Relaxation rate of a birth–death process with stimulated and spontaneous emission

A count n = 0, 1, 2, … rises by one at rate b(n) = 8n/(n + 1) + 0.25(n + 1) (saturating self-activation + stimulated and spontaneous emission) and falls by one at rate d(n) = n (decay). Bound the generator's gap Δ, with no cut-off on n.

Bounds are rounded outwards (lower ones down, upper ones up), and the constant B in Hardy's inequality is rounded up. Percentages come from the printed bounds.

For any observable f, the differences f(n+1) − f(n) decay under a tridiagonal matrix whose row n is −d(n), a(n) = b(n) + d(n+1), −b(n+1). Constants drop out, so its lowest level is Δ. A positive trial vector with successive ratios v(n) gives Chen's Barta-type bound Δ ≥ inf κ(n), κ = a(n) − d(n)/v(n−1) − b(n+1)v(n).
With v = 1, κ = (3n² + 9n − 26)/[4(n + 1)(n + 2)], and runs −3.25, −7/12, 1/12, 0.35, 29/60, 47/84, …. Its least value is at n = 0, and gives no bound.

From π(n+1)/π(n) = b(n)/d(n+1), the equilibrium π runs 0.0172, 0.0043, 0.0097, 0.0197, 0.0344, 0.0526, 0.0717, 0.0881, 0.0991, 0.1031, 0.1000, 0.0911, 0.0785, 0.0642, 0.0501, 0.0375, 0.0269, 0.0187, 0.0125, 0.0081, 0.0051, 0.0031, …, with median 10 and peaks at 0 and 9. Hardy's inequality gives Δ ≥ 1/(4B), where B is the largest product of a tail's probability and the resistance Σ1/(πb) between it and the median. From the unrounded π, the largest on each side are 0.01724 × 318.9 for n ≤ 0 and 0.1663 × 4.684 for n ≥ 14. So Δ ≥ 1/(4 × 5.5) ≥ 0.0454.

To force κ ≥ x, take p(n) = b(n+1)v(n) from the pivots p(n) = a(n) − x − b(n)d(n)/p(n−1):
n | b | d | a | p at x = 0.181, rounded down | at 0.182, up
0 | 0.25 | 0 | 1.25 | 1.069 | 1.068
1 | 4.5 | 1 | 6.5 | 2.109 | 2.105
2 | 73/12 | 2 | 109/12 | 3.133 | 3.122
3 | 7 | 3 | 11 | 4.116 | 4.092
4 | 7.65 | 4 | 12.65 | 5.034 | 4.99
5 | 49/6 | 5 | 85/6 | 5.874 | 5.802
6 | 241/28 | 6 | 437/28 | 6.634 | 6.525
7 | 9 | 7 | 17 | 7.322 | 7.163
8 | 337/36 | 8 | 661/36 | 7.952 | 7.725
9 | 9.7 | 9 | 19.7 | 8.54 | 8.218
10 | 441/44 | 10 | 925/44 | 9.105 | 8.645
11 | 31/3 | 11 | 67/3 | 9.668 | 9.004
12 | 553/52 | 12 | 1229/52 | 10.25 | 9.28
13 | 153/14 | 13 | 349/14 | 10.88 | 9.438
14 | 673/60 | 14 | 1573/60 | 11.6 | 9.397
15 | 11.5 | 15 | 27.5 | – | 8.962
16 | 801/68 | 16 | 1957/68 | – | 7.568
17 | 217/18 | 17 | 541/18 | – | 2.794
18 | 937/76 | 18 | 2381/76 | – | −48.28
As p(14) ≥ b(15), continue with v = 1. Then κ(15 + j) − 0.181 ≥ (569j² + 18777j + 146768)/[1000(j + 16)(j + 17)] ≥ 0, so Δ ≥ 0.181. The pivot −48.28 shows that a finite block has a level at or below 0.182, so Δ ≤ 0.182.

The same two tests, with x optimized:
pivots kept | tail v | Δ ≥ | Δ ≤ | width over the best upper bound | seconds
4 | 1 | none | 0.247 | – | 0.07
8 | 1 | 0.155 | 0.192 | 20% | 0.07
12 | 1 | 0.1793 | 0.1843 | 2.8% | 0.08
16 | 1 | 0.18137 | 0.18225 | 0.48% | 0.08
20 | 1 | 0.181579 | 0.18172 | 0.078% | 0.08
24 | 1 | 0.181599 | 0.181614 | 0.0083% | 0.08
28 | 1 | 0.181600 | 0.181602 | 0.0011% | 0.07

So 0.181600 ≤ Δ ≤ 0.181602, a width of 0.0011% of the upper bound. Hardy reaches 25% of that bound. The test function n has ⟨b⟩/Var n ≈ 9.688/16.27, about 3.28 times that bound (uncertified).